A particle in a convex hexagon

The vertices are A(0, 0), B(4, 1), C(6, 2), D(7, 5), E(2, 4) and F(1, 3). Bound the lowest eigenvalue λ of the continuum −∇² with hard walls.

Bounds are rounded outwards (lower ones down, upper ones up), and mean energies are rounded up. Gaps and errors come from the printed bounds.

Each side has a linear function d that vanishes on it, and a point's distance from it is d/|∇d|.

side | function | length | value at (4, 3) | length/distance
AB | d₁ = 4y − x | √17 | 8 | 17/8
BC | d₂ = 2y + 2 − x | √5 | 4 | 5/4
CD | d₃ = y + 16 − 3x | √10 | 7 | 10/7
DE | d₄ = x + 18 − 5y | √26 | 7 | 26/7
EF | d₅ = x + 2 − y | √2 | 3 | 2/3
FA | d₆ = 3x − y | √10 | 9 | 10/9

The area is S = 19, the perimeter P = 19.197, and the last column adds up to Q = 10.296. As 4d₁ + 3d₄ + d₅ = 56, the inradius is R ≤ 56/(4√17 + 3√26 + √2) ≤ 1.687. With j = 2.4048255… the first zero of J₀, the classical inequalities for convex regions give:

name | inequality | bound
Hersch | λ ≥ (π/2R)² | 0.8669
Makai | λ ≥ (πP/4S)² | 0.6297
Faber–Krahn | λ ≥ πj²/S | 0.9562
Pólya–Szegő | λ ≤ j²Q/2S | 1.567
Pólya | λ ≤ (πP/2S)² | 2.519

Next, |∇ψ|² = (∂yψ)² + (∂xψ)². The longest chords in these directions are (7/2)×(0, 1) (between E and (2, 1/2)) and (16/3)×(1, 0) (between F and (19/3, 3)). On a chord t×v, the squared derivative along v costs at least π²/t², so λ ≥ π²(4/49 + 9/256) ≥ 1.152.

Barta's bound is the infimum of −∇²φ/φ for a positive φ. With φ = d₁^0.85 d₂^0.15 d₃^0.7 d₄^0.9 d₅^0.05 d₆^0.7 that ratio is

2.1675/d₁² + 0.6375/d₂² + 2.1/d₃² + 2.34/d₄² + 0.095/d₅² + 2.1/d₆² − 2.295/(d₁d₂) − 8.33/(d₁d₃) + 32.13/(d₁d₄) + 0.425/(d₁d₅) + 8.33/(d₁d₆) − 1.05/(d₂d₃) + 2.97/(d₂d₄) + 0.045/(d₂d₅) + 1.05/(d₂d₆) + 10.08/(d₃d₄) + 0.28/(d₃d₅) + 9.8/(d₃d₆) − 0.54/(d₄d₅) − 10.08/(d₄d₆) − 0.28/(d₅d₆).

Exact Bernstein coefficients on 20 triangles show it to be at least 0.908. At (3.5, 2.5), where d = (6.5, 3.5, 8, 9, 3, 8), it is 0.9103. This bound is below Faber–Krahn's.

Crouzeix–Raviart elements prove λ₂ ≥ 2.20, so Temple's bound is mean − variance/(2.20 − mean). The trial states are d₁d₂d₃d₄d₅d₆ times a polynomial. The mean energy and variance below belong to the polynomial that is best for Temple, and Rayleigh's upper bound has its own.

degree | terms | mean | variance | Temple | Rayleigh | gap/Rayleigh | time
0 | 1 | 1.541 | 1.95 | no bound | 1.541 | – | 8 ms
1 | 3 | 1.454 | 1.78 | no bound | 1.448 | – | 10 ms
2 | 6 | 1.401 | 1.26 | no bound | 1.329 | – | 10 ms
4 | 15 | 1.4304 | 0.999 | 0.132 | 1.287 | 90% | 20 ms
6 | 28 | 1.450 | 0.800 | 0.383 | 1.276 | 70% | 30 ms
8 | 45 | 1.470 | 0.6545 | 0.573 | 1.2721 | 55% | 60 ms

Lehmann–Goerisch with 826 quintic finite-element functions gives 1.268286 ≤ λ ≤ 1.268288. Measured from the latter, Temple's error at degree 8 is about 180 times Rayleigh's. At B, with 167.5°, ψ grows as r^1.07, but these polynomials as r².